Lowest energy at 6 flux quanta per cell in a rectangular lattice with plane group pg

A spinless charge in the infinite plane has H = (−i∇ − A)² + V, with

V = 0.8 C₁ − 0.6 C₂ + 0.5 C₃
C₁ = sin x sin y
C₂ = sin x cos y
C₃ = sin 2x sin y

The coordinates are the phases bᵢ·r of the cell's reciprocal basis, so ∇² = ∂x² + 1.5∂y², with energies in units of ħ²b₁²/2m. Reciprocal vectors G = (h, j) have integer entries, and |G|² = h² + 1.5j². Lengths are in units of 1/b₁. The field B = curl A is uniform, and B times the cell's area is 2π × 6. Bound the bottom E₀ of the spectrum.

Bounds are rounded outwards (lower ones down, upper ones up) unless marked ≈, and the factors exp(−X/2) and √(1 − exp(−X)) below are rounded up. Percentages come from the printed numbers.

The cell's area is 4π²/√1.5, so B ≈ 1.1695452, and without V the Landau levels are (2n + 1)B. Term by term V ≥ −(0.8×1 + 0.6×1 + 0.5×1) = −1.9, and subdividing the cell proves V ≥ v = −1.25. Hence E₀ ≥ B + v ≥ −0.081. By the diamagnetic inequality, E₀ is also at least its value with no field, which plane waves put above −0.112. To mix the two, let K = (−i∇ − A)² ≥ B and write H = 0.8K + (0.2K + V). The bracket is at least the bottom of −0.2∇² + V, which plane waves put above −0.458. So E₀ ≥ 0.8B − 0.458 ≥ 0.477, better than either.

Let P project on the lowest Landau level. It turns a wave exp(iG·r) into exp(−X/2) times a unitary, with X = |G|²/2B. These are the waves of V and V²:

wave | G² | sum of coefficients' sizes ≤ | X | exp(−X/2) ≤
C₁ | 2.5 | 1 | 1.0688 | 0.587
C₂ | 2.5 | 1 | 1.0688 | 0.587
C₃ | 5.5 | 1 | 2.351 | 0.309
C₄ = cos x | 1 | 1 | 0.428 | 0.808
C₅ = cos 2x | 4 | 1 | 1.71 | 0.426
C₆ = cos 2y | 6 | 1 | 2.565 | 0.278
C₇ = sin 2y | 6 | 1 | 2.565 | 0.278
C₈ = cos x cos 2y | 7 | 1 | 2.993 | 0.224
C₉ = cos x sin 2y | 7 | 1 | 2.993 | 0.224
C₁₀ = cos 3x | 9 | 1 | 3.848 | 0.147
C₁₁ = cos 2x cos 2y | 10 | 1 | 4.28 | 0.118
C₁₂ = cos 2x sin 2y | 10 | 1 | 4.28 | 0.118
C₁₃ = cos 3x cos 2y | 15 | 1 | 6.41 | 0.041
C₁₄ = cos 3x sin 2y | 15 | 1 | 6.41 | 0.041
C₁₅ = cos 4x | 16 | 1 | 6.84 | 0.033
C₁₆ = cos 4x cos 2y | 22 | 1 | 9.41 | 0.010

So ‖PVP‖ ≤ 0.8×0.587 + 0.6×0.587 + 0.5×0.309 = 0.9763. Each wave leaks out of the level with amplitude √(1 − exp(−X)), so the squared coupling to higher levels is at most (0.8×0.811 + 0.6×0.811 + 0.5×0.952)² ≤ 2.597. It's also at most ‖PV²P‖, and
V² = 0.3125 + 0.2 C₄ − 0.25 C₅ − 0.1325 C₆ − 0.24 C₇ − 0.2 C₈ − 0.15 C₉ − 0.2 C₁₀ + 0.07 C₁₁ + 0.24 C₁₂ + 0.2 C₁₃ + 0.15 C₁₄ − 0.0625 C₁₅ + 0.0625 C₁₆
makes that at most 0.3125 + 0.2×0.808 + 0.25×0.426 + 0.1325×0.278 + 0.24×0.278 + 0.2×0.224 + 0.15×0.224 + 0.2×0.147 + 0.07×0.118 + 0.24×0.118 + 0.2×0.041 + 0.15×0.041 + 0.0625×0.033 + 0.0625×0.01 ≤ 0.846. The two blocks of H are at least B − 0.9763 ≥ 0.1932 and 3B + v ≥ 2.2586. The 2×2 matrix with that diagonal and squared coupling 0.846 gives E₀ ≥ −0.158, which is no improvement. From above, the level's Gaussian state damps each wave by exp(−X). Centred at (1/2, 5/3)π, where C₁ ≈ −0.866, C₂ ≈ 0.500 and C₃ ≈ 0, it gives E₀ ≤ 0.829.

The unitaries for (1, 0) and (0, 1) commute up to exp(±2πi × 1/6), so they reduce to 6×6 clock and shift matrices, times phases exp(iθ₁) and exp(iθ₂). Now let P keep N levels. At each θ, Ritz's method gives an upper bound. Any E < (2N + 1)B + v is a lower one if no eigenvalue falls below it on subtracting [PV²P − (PVP)²]/[(2N + 1)B + v − E] (Schur). The best state's energy is stationary in θ, so a grid of half-spacing δ misses it by at most ½Σ|V(G)|(|h| + |j|)²δ² ≈ 4.25δ², an allowance that the lower bounds include.

N | (2N + 1)B + v | E₀ ≥ | E₀ ≤ | width/(B − E₀) | allowance for θ | time
1 | 2.26 | 0.604 | 0.746 | 30% | 0.0036 | 0.2 s
2 | 4.60 | 0.676 | 0.721 | 9.4% | 0.00040 | 0.4 s
4 | 9.28 | 0.6896 | 0.6929 | 0.69% | 4.4×10⁻⁵ | 0.7 s
8 | 18.63 | 0.690190 | 0.690255 | 0.014% | 4.4×10⁻⁵ | 1.7 s
14 | 32.67 | 0.690192 | 0.690238 | 0.0096% | 4.4×10⁻⁵ | 4.2 s

So 0.690192 ≤ E₀ ≤ 0.690238, and the lattice lowers the energy by between 0.479307 and 0.479354. The lowest level's upper bound alone finds 88% of the proved 0.479307. At other fields:

flux quanta | B | E₀ | B − E₀
0 | 0 | [−0.112, −0.111] | [0.111, 0.112]
3 | 0.5848 | [0.261, 0.263] | [0.321, 0.324]
6 | 1.1695452 | [0.690192, 0.690238] | [0.479307, 0.479354]
12 | 2.3391 | [1.659, 1.661] | [0.678, 0.681]